Be³⁺ in a harmonic wire, m = 2: finding a lower bound with a short, complete proof

An electron moves at distance r from a charge 4 fixed at the origin, and at distance ρ from the z axis. A harmonic trap centred on the origin has frequency 0 along z and 15 across. E is the lowest level with angular momentum 2 about the z axis. In atomic units
  H = −∇²/2 + V, with V = 225ρ²/2 − 4/r.
A large variational calculation gives a computed E, which guides the searches but is not used in the proofs. The task is to prove a lower bound without a basis set, and to find an upper bound.

The configurations are 0 ≤ ρ ≤ r. The lowest state is unique and has no nodes beyond those that its symmetry forces, so it is χ times a function of r and ρ, where χ = (x + iy)². As ∇²χ = 0, ∇²(χf) = χΔf, where Δf = ∇²f + 2∇χ·∇f/χ. Then
  |∇r|² = 1, |∇ρ|² = 1, ∇r·∇ρ = ρ/r, Δr = 6/r, Δρ = 5/ρ.

The local energy of φ = χ exp(−S) is
  W = Hφ/φ = V + ΔS/2 − |∇S|²/2.
For any state ψ of this form, integration by parts gives ⟨ψ|H − W|ψ⟩ = ∫|∇ψ − ψ∇φ/φ|²/2 ≥ 0, so E ≥ inf W (Barta's inequality). Here S must be finite inside the region. It may have cusps, but no kink across a surface, which would add a delta function to W. To be checked by hand, the proof must be short, so allow at most 20 terms in the numerator of W minus a constant, as one fraction in r and ρ. Limits are for ε → 0⁺. Proved bounds are rounded outwards, the window comes from the printed bounds, and its percentage is rounded up.

A beam search adds simple terms to S one at a time, within that limit, with constants sized from the variational calculation. At each step it keeps up to three forms of S, judged by their gap to the computed E and the length of the numerator, and in all it tries about 140. The steps below retrace the start of the winning form, and show in hindsight that all but the last fall short of the final bound. Each new term is compared with others that are picked afterwards, from those that do clearly worse, or from the best few of those that are too long for the search.

Start with S = αr, for which
  W = (3α − 4)/r − α²/2 + 225ρ²/2.
A search over simple configurations finds one that bounds inf W from above.
  At r = 1/ε, ρ = 0 (far away, along the axis), W tends to W₁ = −α²/2.
So inf W ≤ W₁ = −α²/2. Whatever the coefficients, that is at most 0.

Some candidates for a term βf, with all the coefficients optimized (computed):
  f | terms in the numerator | best β | inf W
  r² | 5 | no gain (meaning under about 1% of what is left to gain)
  ρ² | 4 | 6.2 | 36
  ρ⁴/(r³(1 + r)) | 24 | no gain
  ρ²/r | 6 | 8.9 | 0
The winning form has f = ρ², for which Δf = 12, so that S = αr + βρ².
The winning form has one more term, ρ³/r², which raises inf W to about 36.83 (computed). But no short proof is found beyond this step, so stop here.
This step's optimum has α ≈ 1.77 and β ≈ 6.23. To leave room to round the coefficients, aim for E ≥ 35.6. The best bound proved along the way is E ≥ 36.7, with S = 2r + 33ρ²/5 − 2ρ³/(5r²), but its proof is not short enough to check by hand.

Round the coefficients to fractions one at a time, optimizing the rest again. Repeat with larger denominators, and keep the shortest proof found. With S = 3r/2 + 13ρ²/2,
  ∂S/∂r = 3/2
  ∂S/∂ρ = 13ρ
  ΔS = 9/r + 78
Multiply W − 35.6 by D = 40r, which is positive, one part at a time:
  D(V − 35.6) = −160 − 1424r + 4500rρ²
  DΔS/2 = 180 + 1560r
  D|∇S|²/2 = 45r + 780ρ² + 3380rρ²
  N = D(W − 35.6) = 20 + 91r − 780ρ² + 1120rρ²
Put r = ρ + v, with ρ ≥ 0 and v ≥ 0. Then
  N = 20 + 91ρ + 91v − 780ρ² + 1120ρ³ + 1120ρ²v
Rounding each coefficient down gives N ≥ Q, where
  Q = 20 + 91ρ + 91v − 780ρ² + 1100ρ³ + 1100ρ²v = 2(1 + 22ρ)(2 − 5ρ)² + 12(1 − 2ρ)² + 3ρ + 91v + 2ρ² + 1100ρ²v
In the final forms, every term is a product of squares and of factors that are nonnegative in the allowed ranges, so W ≥ 35.6 everywhere, and E ≥ 35.6.

For an upper bound, try ψ = χP exp(−S), with S = αr and P a polynomial. With the parameters optimized (computed), a constant polynomial gives 42.12. Add up to three more terms, one at a time, for as long as each closes at least 5% of the gap to the computed E and leaves the working short.
For the first of them, eight candidates are tried. The best, and a few of those that do clearly worse, would give:
  ρ⁴: 41.09
  r³: 39.49
  r: 40.02
Keep r³.
The other seven are tried for the next term, and are listed in the same way:
  r² − ρ²: 39.25
  rρ²: 38.89
  r: 39.49
  r²: 39.46
  ρ⁴: 38.39
Keep ρ⁴.
The other six are tried for the next term. The best, rρ², would give 38.38, which gains too little, so it is not kept.

Take S = 12r and P = 1 + 158r³ − 160ρ⁴. By the variational principle E ≤ ⟨WP² + |∇P|²/2⟩/⟨P²⟩, where ⟨X⟩ is the mean of X with weight |χ|² exp(−2S). Here
  W = V + ΔS/2 − |∇S|²/2 = 32/r − 72 + 225ρ²/2
  P² = 1 + 316r³ − 320ρ⁴ + 24964r⁶ − 50560r³ρ⁴ + 25600ρ⁸
  |∇P|²/2 = 112338r⁴ − 303360rρ⁴ + 204800ρ⁶
Averaged over directions with weight |χ|², ρ² → 6r²/7, ρ⁴ → 16r⁴/21, ρ⁶ → 160r⁶/231, ρ⁸ → 640r⁸/1001 and ρ¹⁰ → 256r¹⁰/429. The radial integral has the weight r⁶, with r from 0 to ∞. Every integrand is then a polynomial times an exponential, and ∫rⁿ exp(−kr) = n!/kⁿ⁺¹.
With the exact means, ⟨P²⟩ ≈ 41.087 and ⟨WP² + |∇P|²/2⟩ ≈ 1579.6, which proves E ≤ 38.45.

Together, 35.6 ≤ E ≤ 38.45, a window of 2.85. The continuum for this symmetry starts at 45, so the state is bound, and the window is at most 44% of its binding energy.